The occupation of π₇ in 4-nitrophenol from density matrices under an energy cap

4-Nitrophenol, C₆H₅NO₃, has the SMILES Oc1ccc([N+](=O)[O-])cc1, whose order numbers its heavy atoms. It is held planar, with these (y, z) in Å: O1 (−0.12, 3.00), C2 (−0.06, 1.65), C3 (1.16, 0.95), C4 (1.17, −0.44), C5 (−0.05, −1.12), N6 (−0.04, −2.59), O7 (1.05, −3.16), O8 (−1.13, −3.16), C9 (−1.27, −0.44), C10 (−1.27, 0.94), H on O1 (0.77, 3.37). The other hydrogens lie on the outer bisectors, with C–H = 1.09 Å. Ĥ is the Coulomb Hamiltonian of 8 of its 12 valence π electrons (64 electrons in all are frozen) in 8 orbitals: π₃² π₄² π₅² π₆² of Hartree–Fock (RHF) in 6-31G, and the 4 virtual π combinations closest to the STO-3G space. Its rounded integrals define a finite-basis problem, not the continuum one. Energies are in mEh, with totals counted from E(RHF) = −508.797 Eh. The Fock levels are π₃ −523 (22% on C5), π₄ −444 (50% each on O7 and O8), π₅ −384 (29% on C3), π₆ −360 (29% on C5), π₇ 89 (30% on N6), π₈ 192, π₉ 217 (28% on C2) and π₁₀ 417. Percentages are uncertified weights of orbitals on atoms and, below, of vectors in excitations i → a of the RHF determinant (only the largest are listed).

ψ is the lowest of 1764 ¹A′ states (in Cs), and A is the occupation of π₇, the number of electrons in that orbital. Operators are projected on these states. Enclose ⟨A⟩ in ψ by semidefinite programs over the 1108 elements of the one- and two-electron density matrices, given the electron number N, the spin S and an upper bound U on the energy. Bounds are rounded outwards. Widths are taken from the printed bounds; other table entries, intermediate steps and diagnostics use unrounded values.

The one-electron matrix of A has the rounded eigenvalues 0 (×7), 1. Filling the unrounded ones from either end with 4 pairs gives A₋ = 0 ≤ A ≤ A₊ = 2. Every state has ⟨O†O⟩ ≥ 0 for O ~ aa (D), a†a† (Q) and a†a (G), and ⟨O†O + OO†⟩ ≥ 0 for aaa (T1). For O ~ a†a that keep its spin and spatial symmetry, the eigenstate ψ also obeys 28 Brillouin equations ⟨[Ĥ, O]⟩ = 0 (B) and, being the lowest, stability, ⟨[O†, [Ĥ, O]]⟩ ≥ 0 (St). So ⟨A⟩ lies between the extremes of A over all density matrices that pass these tests and have ⟨Ĥ⟩ ≤ U; no gap is needed. With U = −94.13, from full CI, verified dual solutions give these intervals, whose widths are in units of 0.116, the distance from RHF's 0 to the uncertified true 0.116:
conditions | largest block | seconds | energy ≥ | ⟨A⟩ | width
D and occupations ≤ 2 | 36 | 1.1 | −1906 | [A₋, A₊] | 17
DQ | 36 | 2.0 | −714 | [A₋, 1.84] | 16
DQG | 64 | 3.7 | −107 | [0.02, 0.29] | 2.3
DQG + B | 64 | 3.8 | −107 | [0.02, 0.29] | 2.3
DQG + T1 | 168 | 10 | −97.4 | [0.06, 0.20] | 1.2
DQG + T1 + B | 168 | 11 | −97.4 | [0.06, 0.20] | 1.2

B removes under 3% of the DQG width. It cannot raise the energy bound, since the relaxed set is closed under orbital rotations. T1 takes the distance from that bound to U from 12.87 to 3.27, for which a square-root law predicts a width of 0.27×√(3.27/12.87) ≈ 0.14; it is 0.14. Keeping occupations between 0 and 2, DQG + B gives [0.01, 0.39] without D, [0.02, 0.37] without Q and [A₋, 1.83] without G.

On states of this N and S, with the squares O†O sorted by O's spin, the DQG certificates read, with rounded multipliers, A − 0.02 ⪰ 0.00226(U − Ĥ) + squares, whose mean in ψ includes 34% from singlet G, 30% from triplet G and 22% from singlet D; and 0.29 − A ⪰ 0.00796(U − Ĥ) + squares, whose mean in ψ includes 38% from singlet G, 21% from triplet G and 19% from singlet Q. DQG's extreme one-electron density matrices (uncertified) differ most in:
element | of A | at the minimum | in ψ | at the maximum
π₇ | 1 | 0.029 | 0.116 | 0.284
π₄ | 0 | 1.970 | 1.895 | 1.780
π₆–π₇ | 0 | 0.016 | 0.085 | 0.122
π₃–π₇ | 0 | 0.013 | 0.051 | 0.089
The minimum has |⟨[Ĥ, O]⟩| = 14 for the rotation of π₆ into π₇, and a violated doublet T1 condition, led by a(π₅) a(π₅) a(π₈). The maximum has |⟨[Ĥ, O]⟩| = 31 for the rotation of π₆ into π₇, and a violated doublet T1 condition, led by a(π₅) a(π₅) a(π₈).

Looser caps give these intervals, beside the extremes over genuine states under the same cap:
cap U | all ¹A′ states (uncertified) | DQG | DQG + B | DQG + B + St
none | – | [A₋, A₊] | [A₋, A₊] | [A₋, 1.89]
0 (RHF) | [0.00, 0.68] | [A₋, 0.80] | [A₋, 0.79] | [A₋, 0.79]
−85.4 (CISD) | [0.04, 0.24] | [0.01, 0.35] | [0.01, 0.35] | [0.01, 0.35]
−94.13 (full CI) | [0.1129, 0.1189] | [0.02, 0.29] | [0.02, 0.29] | [0.02, 0.29]